Lower bounds from smaller clusters, for charges (−1, −1, +2, +1, −1) of masses (2, 2, 1, 1, 1)

Five point charges move in continuous three-dimensional space, with H = Σ pᵢ²/2mᵢ + Σᵢ<ⱼ qᵢqⱼ/rᵢⱼ and ħ = 1. Particles 1 to 5 have charges −1, −1, +2, +1, −1 and masses 2, 2, 1, 1, 1. E is the bottom of the spectrum, at zero total momentum, with identical particles symmetric in space. Labels such as 13 name groups of particles. Bound E by splitting H.

Bounds are rounded outwards (lower ones down, upper ones up). Gaps, and percentages of them, come from the printed numbers.

If H is split into pieces, E is at least the sum of their ground energies. An attraction −g/r with kinetic energy νk²/2, where the momentum k is conjugate to the separation, has the ground energy −g²/(2ν). An isolated pair has ν = 1/mᵢ + 1/mⱼ:
attracting pairs | g | ν | energy alone
13, 23 | 2 | 1.5 | −4/3
14, 24 | 1 | 1.5 | −1/3
35 | 2 | 2 | −1
45 | 1 | 2 | −0.25

Drop the repulsions (12, 15, 25, 34) and divide each particle's kinetic energy equally among its attractions. Rounded down, the pairs get ν₁₃ = ν₁₄ = ν₂₃ = ν₂₄ = 7/12; ν₃₅ = ν₄₅ = 5/6, so E ≥ −½[2 × 4/(7/12) + 2 × 1/(7/12) + 4/(5/6) + 1/(5/6)] ≥ −11.5715. Better, particle 1 gives 0.8 to 13 and 0.2 to 14; 2 gives 0.8 to 23 and 0.2 to 24; 3 gives 0.49 to 13, 0.49 to 23 and 0.02 to 35; 4 gives 0.34 to 14, 0.34 to 24 and 0.32 to 45; 5 gives 0.87 to 35 and 0.13 to 45. Then ν₁₃ = ν₂₃ = ν₃₅ = 0.89; ν₁₄ = ν₂₄ = 0.44; ν₄₅ = 0.45, and E ≥ −½[3 × 4/0.89 + 2 × 1/0.44 + 1/0.45] ≥ −10.1255.

At zero total momentum p₁ can be eliminated, and any combination Σcₙpₙ with cⱼ − cᵢ = 1 (and c₁ = 0) is conjugate to the separation of i and j. A semidefinite program picks
k₁₃ = 0.594p₂ + p₃ + 0.435p₄ + 0.589p₅, ν₁₃ = 1.146
k₁₄ = 0.36p₂ + 0.264p₃ + p₄ + 0.378p₅, ν₁₄ = 0.735
k₂₃ = −0.594p₂ + 0.406p₃ − 0.158p₄ − 0.004p₅, ν₂₃ = 1.146
k₂₄ = −0.36p₂ − 0.096p₃ + 0.64p₄ + 0.018p₅, ν₂₄ = 0.735
k₃₅ = −0.265p₃ + 0.121p₄ + 0.735p₅, ν₃₅ = 1.425
k₄₅ = 0.072p₃ − 0.482p₄ + 0.518p₅, ν₄₅ = 0.836
To three decimals, Σνk² is 0.999p₂² + 1.497p₃² + 1.497p₄² + 1.497p₅² + 0.999p₂·p₃ + 0.998p₂·p₄ + 0.998p₂·p₅ + 0.998p₃·p₄ + 0.998p₃·p₅ + 0.997p₄·p₅, and twice the kinetic energy is p₂² + 1.5p₃² + 1.5p₄² + 1.5p₅² + p₂·p₃ + p₂·p₄ + p₂·p₅ + p₃·p₄ + p₃·p₅ + p₄·p₅. Unrounded, the latter minus the former is positive semidefinite. So E ≥ −½[2 × 4/1.146 + 2 × 1/0.735 + 4/1.425 + 1/0.836] ≥ −6.8526.

A triple can also keep part of a repulsion. Each takes a positive part of the kinetic form, which fixes its three ν (rounded here, with their shares of the isolated values; the rest of each is spent in triples that lack that pair). Its energy is at least inf (hφ)/φ for its Hamiltonian h and any φ > 0 (Barta). Here log φ is a polynomial of 255 terms in compactified distances, and Bernstein expansions verify the infimum. With optimized shares:
134 (and likewise 234): potential −0.56/r₁₃ − 0.78/r₁₄ + 0.73/r₃₄, with ν₁₃ = 0.4166 (28%), ν₁₄ = 0.7441 (50%), ν₃₄ = 0.1406 (7.0%). Its pair 14 alone would have −0.4088, and the triple is above −0.41143.
123: potential −0.82/r₁₃ − 0.82/r₂₃ + 0.97/r₁₂, with ν₁₃ = 0.5622 (37%), ν₂₃ = 0.5622 (37%), ν₁₂ = 0.0283 (2.8%). Its pair 13 alone would have −0.5980, and the triple is above −0.60188.
135 (and likewise 235): potential −0.62/r₁₃ − 0.79/r₃₅ + 0.81/r₁₅, with ν₁₃ = 0.4343 (29%), ν₃₅ = 0.6897 (34%), ν₁₅ = 0.1088 (7.3%). Its pair 35 alone would have −0.4524, and the triple is above −0.45650.
124: potential −0.04/r₁₄ − 0.04/r₂₄ + 0.03/r₁₂, with ν₁₄ = 0.05915 (3.9%), ν₂₄ = 0.05915 (3.9%), ν₁₂ = 0.00066 (0.066%). Its pair 14 alone would have −0.01352, and the triple is above −0.01964.
145 (and likewise 245): potential −0.18/r₁₄ − 0.21/r₄₅ + 0.19/r₁₅, with ν₁₄ = 0.2376 (16%), ν₄₅ = 0.3061 (15%), ν₁₅ = 0.0108 (0.72%). Its pair 45 alone would have −0.07204, and the triple is above −0.08325.
345: potential −0.42/r₃₅ − 0.58/r₄₅ + 0.54/r₃₄, with ν₃₅ = 0.4783 (24%), ν₄₅ = 0.7781 (39%), ν₃₄ = 0.0548 (2.7%). Its pair 45 alone would have −0.2162, and the triple is above −0.21746.
So E ≥ −2 × 0.41143 − 0.60188 − 2 × 0.45650 − 0.01964 − 2 × 0.08325 − 0.21746 ≥ −2.7414.

From above, 300 correlated Gaussians give E ≤ −2.2879, in ball arithmetic. Relative to that energy:
pieces | E ≥ | gap | seconds
pairs, equal shares | −11.5715 | 406% | –
pairs, tuned shares | −10.1255 | 343% | –
pairs, mixed momenta | −6.8526 | 200% | 0.04
triples | −2.7414 | 20% | 140
Thus −2.7414 ≤ E ≤ −2.2879, from the row for triples. Triples close 90% of the gap that pairs leave.

The rest is uncertified. The triples' own trial energies add up to −2.7224, so up to about 4.2% of their gap comes from bounding them, and the rest from the splitting. With the repulsions dropped, the best triples would give about −6.64. In the Gaussian state the repulsion is 0.711 (12), 0.796 (15, 25) and 0.720 (34), or 49% of the pairs' gap of 4.5647. Each triple's mean in that state exceeds its bound. The last column is the loss, relative to |E|, of the best splitting without that triple and its copies.
triple | mean | excess, over all copies | loss without it
134 (×2) | −0.36258 | 0.09770 | 32%
123 | −0.50694 | 0.09494 | 29%
135 (×2) | −0.39375 | 0.12550 | 37%
124 | −0.00284 | 0.01680 | under 0.5%
145 (×2) | −0.05060 | 0.06530 | 3.3%
345 | −0.16436 | 0.05310 | 6.6%

The relaxations' optimal ⟨1/r⟩, beside the Gaussian state's:
pairs | coupling | pairs' optimum | triples' optimum | Gaussians
12 | +1 | dropped | 0.44 | 0.711
13, 23 | −2 | 1.75 | 0.98 | 1.13
14, 24 | −1 | 1.36 | 0.66 | 0.411
15, 25 | +1 | dropped | 0.34 | 0.398
34 | +2 | dropped | 0.33 | 0.360
35 | −2 | 1.40 | 0.71 | 0.498
45 | −1 | 1.20 | 0.53 | 0.481